Interstitial ordering on the hexagonal lattice of chains, with V₁, V₂ and V₃

The infinite hexagonal lattice of chains consists of the integer points (x, y, z), with metric R² = 3x² + 3xy + 3y² + 2z². Each site has an occupation n = 0 or 1, and H = Σ V nᵢnⱼ, counting each pair once, with couplings labelled by symmetry class. The particles model guest atoms in the octahedral holes of an hcp metal, ignoring any lower symmetry of the host.

class | R² | example | pairs per site
1 | 2 | (0,0,0) to (0,0,1) | 1
2 | 3 | (0,0,0) to (1,0,0) | 3
3 | 5 | (0,0,0) to (1,0,1) | 6

Bound the least energy per site E₀ at each filling θ from 0 to 1/2, for (V₁, V₂, V₃) = (−3, 2, 1), (20, 15, 4) and (12, 5, 3).

With spatial averages θ = ⟨n⟩ and P = ⟨nᵢnⱼ⟩, the energy per site is E = V₁P₁ + 3V₂P₂ + 6V₃P₃. An inequality that holds in every state of a small cluster can be averaged over all the cluster's symmetry images. That makes it a linear constraint on these moments in any configuration, periodic or not. Below, a, b, c, … are the values on a cluster's sites, in order, and brackets give the classes of their pairs. Coexisting domains of two structures attain the chord between their points (θ, E). Kanamori's method proves a chord to be E₀ by writing E minus the chord as a sum of nonnegative terms.

For (−3, 2, 1), E = −3P₁ + 6P₂ + 6P₃. A search of periodic cells suggests these structures, with moments (θ, P₁, P₂, P₃):
I: the empty lattice; (0, 0, 0, 0); E = 0
II: particles only where x − y ≡ 0 mod 3 (3-site cell); (1/3, 1/3, 0, 0); E = −1
III: vacancies only where x − y ≡ 0 mod 3 (3-site cell); (2/3, 2/3, 1/3, 1/3); E = 2

On the pair a (0,0,0), b (0,0,1) [in class 1], L₁ = ⟨b(1−a)⟩ = θ − P₁ ≥ 0.
Chord I–II is exact, as E + 3θ = 3L₁ + 6P₂ + 6P₃ ≥ 0.
On the triangle a (0,0,0), b (0,1,0), c (1,0,1) [ab in class 2; ac, bc in 3], the integer N = a+b+c has ⟨N⟩ = 3θ and ⟨N²⟩ = 3θ + 2P₂ + 4P₃, so (N−1)(N−2) ≥ 0 gives L₂ = 1 − 3θ + P₂ + 2P₃ ≥ 0.
On (0,0,0), (1,0,0), (0,1,0) [all pairs in class 2], (a+b+c−1)(a+b+c−2) ≥ 0 gives L₃ = 1 − 3θ + 3P₂ ≥ 0.
Chord II–III is exact, as E − (9θ − 4) = 3L₁ + 3L₂ + L₃ ≥ 0.

So at chemical potential μ the ground state has θ = 1/3 for −3 < μ < 9. A linear program at fixed θ also bounds E₀, starting from the range that the one-site moment leaves each term alone (Fréchet's inequalities). At the θ of II these already give E₀ ≥ −1, which it attains. The L add nothing there.

For (20, 15, 4), E = 20P₁ + 45P₂ + 24P₃. The candidates are:
I: θ = 0, E = 0
IV: particles only where 2x − 2y + 3z ≡ 0 mod 6 (6-site cell); (1/6, 0, 0, 0); E = 0
V: particles only where x − y − z ≡ 0 mod 3 (3-site cell); (1/3, 0, 0, 1/6); E = 4
VI: particles only where y + z ≡ 0 mod 2 (2-site cell); (1/2, 0, 1/6, 1/3); E = 31/2

Chord I–IV is exact, as E = 20P₁ + 45P₂ + 24P₃ ≥ 0.
On a (0,0,0), b (1,0,0), c (0,1,0), d (0,0,1), e (1,0,1), f (0,1,1) [ad, be, cf in 1; ab, ac, bc, de, df, ef in 2; ae, af, bd, bf, cd, ce in 3], N = a+b+c+d+e+f has ⟨N⟩ = 6θ and ⟨N²⟩ = 6θ + 6P₁ + 12P₂ + 12P₃, so (N−1)(N−2) ≥ 0 gives L₄ = 1 − 6θ + 3P₁ + 6P₂ + 6P₃ ≥ 0.
Chord IV–V is exact, as E − (24θ − 4) = 4L₄ + 8P₁ + 21P₂ ≥ 0.
On the sites of L₄, N = a+b+c+d+e+f has ⟨N⟩ = 6θ and ⟨N²⟩ = 6θ + 6P₁ + 12P₂ + 12P₃, so (N−2)(N−3) ≥ 0 gives L₅ = 1 − 4θ + P₁ + 2P₂ + 2P₃ ≥ 0.
Chord V–VI is exact, as E − (69θ − 19) = 7L₃ + 12L₅ + 8P₁ ≥ 0.
So θ = 1/6 for 0 < μ < 24 and θ = 1/3 for 24 < μ < 69. At θ = 1/2 the linear program's bound, with Fréchet's inequalities always kept, drops from 31/2 to 12 without L₃ and 23/2 without L₅. No other single L matters there.

For (12, 5, 3), E = 12P₁ + 15P₂ + 18P₃. The candidates are:
I: θ = 0, E = 0
IV: θ = 1/6, E = 0
VII: particles only where 2x − 2y + 3z ≡ 0, 2 mod 6 (6-site cell); (1/3, 0, 1/6, 0); E = 5/2
VIII: particles only where z ≡ 0 mod 2 (2-site cell); (1/2, 0, 1/2, 0); E = 15/2

Chord I–IV is exact, as E = 12P₁ + 15P₂ + 18P₃ ≥ 0.
Chord IV–VII is exact, as E − (15θ − 5/2) = (5/2)L₄ + (9/2)P₁ + 3P₃ ≥ 0.
Chord VII–VIII is exact, as E − (30θ − 15/2) = (15/2)L₅ + (9/2)P₁ + 3P₃ ≥ 0.
So θ = 1/6 for 0 < μ < 15 and θ = 1/3 for 15 < μ < 30. At θ = 1/2 the linear program's bound drops from 15/2 to 11/2 without L₅. No other single L matters there.

The searches whose results were kept took 0.01 s, with candidate clusters and inequalities already listed.